First hole band in a continuum model of twisted bilayer MoS₂ at 4.5°, with a 5 meV bias

Take a moiré period of 4.0 nm and a mass of 0.55 mₑ, rounded so that a wave p = (h, j), in reciprocal vectors 60° apart, costs 228|p|² = 228(h² + hj + j²) meV. Summing over g = (1, 0), (−1, 1), (0, −1), and with illustrative couplings, one valley's holes see −30 Σ cos(g·r + 128°) + 2.5 in layer 1 and −30 Σ cos(g·r − 128°) − 2.5 in layer 2. Tunnelling out of layer 2 multiplies by −18 Σ exp(iq·r), over q = (−1/3, −1/3), (2/3, −1/3), (−1/3, 2/3). Bloch vector k has p = k + G + K in layer 1 and k + G − K in layer 2, with K = (1/3, 1/3). G is any reciprocal vector. With bands E₁(k) ≤ E₂(k) ≤ …, bound the first one's width W and the gap Δ = min E₂ − max E₁, and test whether the band is topological.

Bounds not marked as approximate are rounded outwards (lower ones down, upper ones up), scaled squared distances up and margins down. Percentages and bounds on W and Δ come from the printed numbers.

The potential is at least −91.7 and the tunnelling at most 54 in norm, so H ≥ 228|p|² − 145.7. Using that on the waves beyond a cutoff, in the Schur complement, gives a lower matrix to set against Ritz's. At Γ and ±K, combine each wave with its turns by 120°, which takes (1, 0) to (−1, 1), and by 240°, weighted by 1, ωᵐ and ω²ᵐ, with ω = exp(2πi/3). H conserves this rotation index m, and the waves with |p|² ≤ 1/3 give these small matrices:

k | m | layer: diagonal entry | size of coupling | lowest level ≤ | with more waves
Γ | 0 | 1: 76 + 2.5 − 30 cos 128° ≈ 96.97; 2: 76 − 2.5 − 30 cos 128° ≈ 91.97 | 36 | 58.4 | [57.3, 57.4]
Γ | 1 | 1: 76 + 2.5 − 30 cos 248° ≈ 89.74; 2: 76 − 2.5 − 30 cos 248° ≈ 84.74 | 18 | 69.1 | [64.4, 64.5]
Γ | 2 | 1: 76 + 2.5 − 30 cos 8° ≈ 48.79; 2: 76 − 2.5 − 30 cos 8° ≈ 43.79 | 18 | 28.2 | [26.5, 26.6]
K | 0 | 1: 76 + 2.5 − 30 cos 128° ≈ 96.97; 2: −2.5 | 18√3 | −11.4 | [−16.5, −16.4]
K | 1 | 1: 76 + 2.5 − 30 cos 8° ≈ 48.79 | – | 48.8 | [41.4, 41.5]
K | 2 | 1: 76 + 2.5 − 30 cos 248° ≈ 89.74 | – | 89.8 | [83.1, 83.2]
−K | 0 | 1: 2.5; 2: 76 − 2.5 − 30 cos 128° ≈ 91.97 | 18√3 | −7.2 | [−12.2, −12.1]
−K | 1 | 2: 76 − 2.5 − 30 cos 8° ≈ 43.79 | – | 43.8 | [36.6, 36.7]
−K | 2 | 2: 76 − 2.5 − 30 cos 248° ≈ 84.74 | – | 84.8 | [78.4, 78.5]

In the whole zone |k| ≤ 1/√3, and one lower matrix serves for all levels below 56 if the omitted waves lie higher:

waves | omitted waves at least | upper − lower for E₁ and E₂ at the corners
24 | 228(√(13/3) − 1/√3)² − 145.7 ≈ 370 | up to about 0.52
42 | 228(√(19/3) − 1/√3)² − 145.7 ≈ 712 | up to about 0.0069

The rotations and a mirror with complex conjugation leave 1/6 of the zone, a triangle with corners Γ = (0, 0), K′ = (2/3, −1/3) and K = (1/3, 1/3) (K′ is equivalent to −K). Cut it into cells, and let μ ≤ E₁ be the lower matrix's least eigenvalue. For any point c, μ − 228|k − c|² is concave in k, so its least value at the corners bounds the whole cell. With rounded entries, four triangles give E₁ ≥ −22.9:

corners | μ there | c | 228 × squared distance to c | least difference
Γ, (1/3, −1/6), (1/6, 1/6) | 26.5, 2.7, −0.8 | (0.23, 0.03) | 13.9, 6.7, 3.2 | −4.0
(1/6, 1/6), (1/3, −1/6), K | −0.8, 2.7, −16.5 | (0.33, 0.17) | 6.3, 25.6, 6.3 | −22.9
(1/3, −1/6), (1/2, 0), K | 2.7, −5.7, −16.5 | (0.33, 0.17) | 25.6, 6.6, 6.3 | −22.9
(1/3, −1/6), K′, (1/2, 0) | 2.7, −12.2, −5.7 | (0.61, −0.22) | 14.8, 2.2, 8.3 | −14.4

From above, freeze each cell's lowest state at its centre. Its energy is convex in k, so the corners prove E₁ ≤ 35.8:

corners | frozen state's energy there
Γ, (1/6, −1/12), (1/6, 1/6) | 35.8, 24.1, 8.7
(1/6, −1/12), (1/3, −1/6), (1/6, 1/6) | 21.4, 10.5, 13.6
(1/6, 1/6), (1/3, −1/6), K | 0.2, 29.3, −11.7
(1/3, −1/6), K′, K | 8.5, 4.1, 26.2

E₂ is bounded from below like E₁, after adding to the lower matrix a large multiple of the projector on the centre's lowest state, which has rank one. Conversely, E₁ ≤ −16.427 at K, E₁ ≥ 26.542 at Γ and E₂ ≤ 17.442 at about (0.510, −0.021), found by the bisection below, so Δ ≤ −9.100 and W ≥ 42.969. The slack is the distance to that, as a share of it. Now bisect the worst cell repeatedly, each half keeping its parent's bound if that is better. Here the corner values and distances aren't rounded.

triangles, at most | min E₁ ≥ | max E₁ ≤ | min E₂ ≥ | W ≤ | slack | time
4 | −22.7 | 35.8 | 10.7 | 58.5 | 36% | 0.2 s
16 | −16.436 | 26.594 | 15.814 | 43.030 | 0.14% | 0.7 s
64 | −16.436 | 26.594 | 17.436 | 43.030 | 0.14% | 1.3 s

So 42.969 ≤ W ≤ 43.030 and −9.158 ≤ Δ ≤ −9.100 meV. The bands overlap in energy, so these bounds don't show that band 1 is separate, or decide its Chern number.

As the phase varies from its 128°, these are the lowest state's m and the least margin by which it lies below the next:

phase | Γ | K | −K
10° | 0, by 61 | 0, by 86 | 0, by 81
40° | 0, by 40 | 0, by 88 | 0, by 82
70° | 0, by 11 | 0, by 73 | 0, by 64
100° | 2, by 15 | 0, by 60 | 0, by 52
130° | 2, by 27 | 0, by 57 | 0, by 48
160° | 2, by 17 | 0, by 64 | 0, by 54

So bands 1 and 2 touch at Γ between 70 and 100°.